Four electrons on a sphere

Four electrons move on a continuous sphere of radius R = 1.5 bohr. In units of R and ħ²/mR², and with angular momenta l, H = Σ½lᵢ² + ΣV over six pairs, with V = 1.5/r along the chord r. E is the lowest level of symmetry ¹Sᵉ.

Bounds are rounded outwards (lower ones down, upper ones up); a tiny safety margin can shift even round values. Gaps come from the printed numbers.

Shells l = 0, 1, 2, 3, … have energies 0, 1, 3, 6, … This symmetry first occurs in the configuration s²p², and has 1, 1, 1, 1, 3, 2, 3, … multiplets at kinetic energies 2, 4, 5, 6, 8, 10, 12, … So r ≤ 2 gives E ≥ 2 + 6 × 0.75 = 6.5.

In Legendre polynomials 1/r = ΣPₖ and r = 4/3 − (4/5)P₁ − (4/21)P₂ − … By exchange symmetry and angular momentum J, that state and the first of some other symmetries have these numbers of pairs.
pair | J | ⟨1/r⟩ = ⟨P₀⟩ + ⟨P₁⟩ + … | ⟨r⟩ | ¹Sᵉ | ³Pᵉ | ¹Dᵉ | ⁵S°
s², symmetric | 0 | 1 | 4/3 | 1 | 1 | 1 | 0
sp, antisymmetric | 1 | 1 − 1/3 = 2/3 | 8/5 | 3 | 3 | 3 | 3
sp, symmetric | 1 | 1 + 1/3 = 4/3 | 16/15 | 1 | 1 | 1 | 0
p², antisymmetric | 1 | 1 + 0 − 1/5 = 4/5 | 48/35 | 0 | 1 | 0 | 3
p², symmetric | 0 | 1 + 0 + 2/5 = 7/5 | 44/35 | 1 | 0 | 0 | 0
p², symmetric | 2 | 1 + 0 + 1/25 = 26/25 | 232/175 | 0 | 0 | 1 | 0
For ¹Sᵉ, first order is 2 + 1.5 × (1.00000 + 2.00000 + 1.33333 + 1.40000), so E ≤ 10.601. Bazley's V ≥ Π(ΠV⁻¹Π)⁻¹Π, with Π projecting on this configuration, puts 1/⟨r⟩ for ⟨1/r⟩, giving 2 + 1.5 × (0.75000 + 1.87500 + 0.93750 + 0.79545) ≈ 8.537, but the untouched levels start at 4, so only that much is proved.

Projecting V + c on all products under a kinetic cut leaves the others above cut − 6c. For example 1/(V + 2.8) ≈ 0.245 − 0.0580P₁ − 0.0364P₂ − 0.0250P₃ − … Against Rayleigh–Ritz there, relative to the Coulomb shift 7.68:
cut | multiplets | c | lower | upper | gap | time
8 | 4 | 0 | 8.000 | 9.851 | 24% | 40 ms
13 | 12 | 0.5 | 9.455 | 9.727 | 3.5% | 0.10 s
19 | 28 | 1.5 | 9.515 | 9.696 | 2.4% | 0.40 s
27 | 60 | 2.8 | 9.558 | 9.677 | 1.5% | 5.5 s (with set-up for all rows)
At the last cut c = 0 would give 9.519. Altogether 9.558 ≤ E ≤ 9.677. In the trial state's main configurations, the projected (and trial) state has weight 0.854 (0.818) in s²p², 0.088 (0.101) in p⁴, 0.039 (0.052) in s²d², 0.008 (0.014) in sp²d and 0.007 (0.009) in spdf, and its pairs average P₁ ≈ −0.185 (−0.188), P₂ ≈ 0.018 (0.008) and P₃ ≈ −0.027 (−0.032).

The same method encloses those other symmetries' lowest levels.
symmetry | first in | first order | lowest level | against E
³Pᵉ | s²p² | 2 + 1.5 × (1.00000 + 2.00000 + 1.33333 + 0.80000) ≈ 9.700 | [9.045, 9.132] | 0.426 to 0.632 below
¹Dᵉ | s²p² | 2 + 1.5 × (1.00000 + 2.00000 + 1.33333 + 1.04000) ≈ 10.060 | [9.256, 9.357] | 0.201 to 0.421 below
⁵S° | sp³ | 3 + 1.5 × (2.00000 + 2.40000) ≈ 9.600 | [9.4803, 9.4880] | 0.0700 to 0.1967 below